Weighted Anderson clusters for a spin-(3/2, ½) Heisenberg strip with two sites, one triangle and two pentagons per cell

Each cell n ∈ ℤ has spins aₙ and bₙ of lengths 3/2 and ½ (ħ = 1), and

H = Σₙ [aₙ·bₙ + aₙ·bₙ₊₁ + aₙ·aₙ₊₂ + bₙ·aₙ₊₂].

Bound the ground-state energy per cell, e, by sharing each coupling among its copies in a finite cluster, equally and then optimally.

Gaps come from the printed, rounded bounds.

If the translates of K add up to H, then e is at least K's lowest level. All bounds are verified and rounded outwards. On the consecutive sites a₁, b₁, a₂, b₂, a₃ (written a₁…a₃), equal shares give

K = (1/2) (a₁·b₁ + a₂·b₂) + a₁·b₂ + a₁·a₃ + b₁·a₃.

The lowest sectors of K begin at −4.817 for total spin ½ (8 multiplets), −5.5161 for 3/2 (13), −4.388 for 5/2 (12) and −2.378 for 7/2 (8). So e ≥ −5.517.

The lowest multiplet has ⟨a₁·b₁⟩ = 0.71 and ⟨a₂·b₂⟩ = −0.69. To first order, moving part of a positive coupling to a copy with a higher mean raises the level. Optimizing and rounding gives

K = 1.25 a₁·b₁ − 0.25 a₂·b₂ + a₁·b₂ + a₁·a₃ + b₁·a₃.

The lowest sectors of K begin at −4.586 for total spin ½, −4.901 for 3/2, −4.927 for 5/2 and −2.875 for 7/2. So e ≥ −4.927. This cluster's −4.902 in the table below uses the shares before rounding.

Matrix-product states of bond dimension χ give e ≤ −3.321 (χ = 2), −3.625 (χ = 4), −3.735 (χ = 8), −3.777 (χ = 16), −3.810 (χ = 32) and −3.820 (χ = 48). For 6 of the 9 clusters tried, picked by their results, the table has the lower bound with equal shares, that level's total spin, and the bound with optimized shares. A gap is the distance to −3.820 as a fraction of |e| ≈ 3.820.

cluster | spins | states | equal shares | total spin | gap | optimized | gap | time
a₁…a₃ | 5 | 256 | −5.517 | 3/2 | 44% | −4.902 | 28% | 0.04 s
a₁…b₃ | 6 | 512 | −5.583 | 1 | 46% | −4.878 | 28% | 0.06 s
a₁…a₄ | 7 | 2048 | −5.085 | ½ | 33% | −4.696 | 23% | 0.1 s
a₁…b₄ | 8 | 4096 | −4.954 | 1 | 30% | −4.619 | 21% | 0.2 s
b₁…b₅ | 9 | 8192 | −4.946 | ½ | 29% | −4.619 | 21% | 0.6 s
a₁…a₅ | 9 | 16384 | −4.482 | 3/2 | 17% | −4.129 | 8.1% | 2 s

So −4.129 ≤ e ≤ −3.820. The lower bound comes from the row a₁…a₅, by a separate certificate that is not printed. On a₁…a₄ optimizing gains 0.389. With the rest kept equal, reweighting aₙ·bₙ alone recovers 82% of the unrounded gain; aₙ·bₙ₊₁ alone, under 0.1%; aₙ·aₙ₊₂ alone, 4%; bₙ·aₙ₊₂ alone, 6% (separate gains need not add up).

On a₁…a₅, the rounded shares below, listed from left to right, prove e ≥ −4.131. This cluster's −4.129 in the table above uses the shares before rounding. At the optimum, some state of the lowest level gives all copies of a term one mean. The means are uncertified.

term | copies' means at equal shares | new shares | common mean at the optimum | trial state
aₙ·bₙ | 0.50, −0.21, 0.48, −0.92 | 0.42, 0.1, 0.44, 0.04 | −0.002 | −0.081
aₙ·bₙ₊₁ | −1.20, −0.97, −0.77 | 0.25, 0.04, 0.71 | −1.071 | −1.019
aₙ·aₙ₊₂ | −2.69, −3.35, −2.74 | 0.51, 0.03, 0.46 | −2.591 | −2.517
bₙ·aₙ₊₂ | −0.87, 0.15, −0.88 | 0.55, 0.13, 0.32 | −0.464 | −0.204

With coupling J on bₙ·aₙ₊₂, the cluster a₁…a₃ has these rounded best shares. The upper bounds use χ ≤ 16.

J | equal-share bound | shares of aₙ·bₙ | e ≥ | e ≤
0.25 | −5.063 | 0.75, 0.25 | −5.040 | −3.868
0.5 | −4.957 | 0.75, 0.25 | −4.857 | −3.783
1.5 | −6.131 | 1.5, −0.5 | −5.492 | −3.950
2 | −6.751 | 1.5, −0.5 | −6.098 | −4.400